4 to 15 fermions held together by an exponential well in two dimensions

N identical fermions move in the two-dimensional continuum at zero total momentum, with H = Σpᵢ²/2m + Σv(rᵢⱼ) over all pairs and v(r) = −4 exp(−r). Units are ħ = m = 1. All have the same spin. Bound the bottom E of the spectrum for N = 4, 5, 7 and 15.

Bounds are rounded outwards (lower ones down, upper ones up), with each boson energy in the summary rounded up. Gaps come from the printed numbers.

Pairs. At zero total momentum H is the sum over pairs of ap² + v with a = 2/N (Hall–Post), so an even pair is above that operator's lowest even level, and an odd pair above its lowest odd one (0 if there is none). Here every pair is odd.
Stars. H is also half the sum, over each choice of a central particle, of the others moving independently around it in ap² + v with a = 1/(N − 1) (Lévy-Leblond). They must fill its levels by Pauli's rule. Let Fₙ be the sum of the lowest n states; labels such as 1p count the levels within a partial wave. A spin state with n particles then contributes [(N − n)Fₙ + nFₙ₋₁]/2.
Upper bounds come from determinants of oscillator orbitals, the lowest being exp(−r²/2s), filled in the order x, y, xx, xy, …. With Q quanta, their internal kinetic energy is (Q + (N − 1))/2s, and their potential energy is a sum of Talmi integrals Iₖ, the means of v in the densities r²ᵏ exp(−r²/2s). As v is concave in r², any tangent α + λr² lies above it, and that solvable problem bounds E from the same side (envelope theory).

N = 4. At a = 1/2 the even and odd levels are at least −1.364 and −0.301. So E ≥ 6 × (−0.301) ≥ −1.806. At a = 1/3 the lowest states are at or above −1.608 (1s) and −0.547 (1p ×2), so E ≥ 2 F₃ = 2 × (−2.702) ≥ −5.404. The determinant has Q = 4 and ⟨H⟩ = 3.5/s + (25/4)I₁ − (5/2)I₂ + (9/4)I₃. At s = 1.18, I₀, I₁, … ≈ −1.275, −0.6652, −0.4039, −0.2656, so ⟨H⟩ ≈ 2.966 − 3.745 and E ≤ −0.779.

N = 5. At a = 2/5 the even and odd levels are at least −1.500 and −0.433. So E ≥ 10 × (−0.433) ≥ −4.33. At a = 1/4 the lowest states are at or above −1.776 (1s), −0.736 (1p ×2) and −0.352 (2s), so E ≥ 2.5 F₄ = 2.5 × (−3.600) ≥ −9.00. The determinant has Q = 6 and ⟨H⟩ = 5/s + (79/8)I₁ − (19/4)I₂ + (39/8)I₃. At s = 0.956, I₀, I₁, … ≈ −1.40537, −0.779816, −0.497029, −0.340567, so ⟨H⟩ ≈ 5.23013 − 7.00006 and E ≤ −1.76.

N = 7. At a = 2/7 the even and odd levels are at least −1.699 and −0.647. So E ≥ 21 × (−0.647) ≥ −13.59. At a = 1/6 the lowest states are at or above −2.000 (1s), −1.008 (1p ×2), −0.584 (2s) and −0.394 (1d ×2), so E ≥ 3.5 F₆ = 3.5 × (−5.388) ≥ −18.86. The determinant has Q = 11 and ⟨H⟩ = 8.5/s + (173/8)I₁ − (39/2)I₂ + (207/8)I₃ − (53/4)I₄ + (25/4)I₅. At s = 0.736, I₀, I₁, … ≈ −1.571, −0.9339, −0.6282, −0.4506, −0.3366, −0.2587, so ⟨H⟩ ≈ 11.55 − 16.76 and E ≤ −5.21.

N = 15. At a = 2/15 the even and odd levels are at least −2.117 and −1.158. So E ≥ 105 × (−1.158) ≥ −121.6. At a = 1/14 the lowest states are at or above −2.418 (1s), −1.564 (1p ×2), −1.125 (2s), −0.969 (1d ×2), −0.709 (2p ×2), −0.534 (1f ×2), −0.469 (3s), −0.385 (2d ×2) and −0.250 (3p ×2), so E ≥ 7.5 F₁₄ = 7.5 × (−12.584) ≥ −94.4. The determinant has Q = 40 and ⟨H⟩ = 27/s + ⟨V⟩. At s = 0.444, ⟨H⟩ ≈ 60.8 − 98.8 and E ≤ −38.0. The tangent at r = 1.85 has α ≈ −1.2107 and λ ≈ 0.16999, so E ≤ 105α + 54√(30λ) ≤ −5.1.

Summary. The first bound puts every pair in the even level. The gap is between the best lower bound and the upper one, relative to the size of the lower bound.
N | no Pauli rule | parity | stars | upper bound | gap
4 | −8.184 | −1.806 | −5.404 | −0.779 | 57% (parity)
5 | −15.00 | −4.33 | −9.00 | −1.76 | 59% (parity)
7 | −35.68 | −13.59 | −18.86 | −5.21 | 62% (parity)
15 | −222.3 | −121.6 | −94.4 | −38.0 | 60% (stars)
Subtracting the energy of a Gaussian state of as many bosons proves that antisymmetry costs at least −1.806 + 8.002 = 6.196 for N = 4, −4.33 + 14.72 = 10.39 for N = 5, −13.59 + 35.20 = 21.61 for N = 7 and −94.4 + 220.6 = 126.2 for N = 15.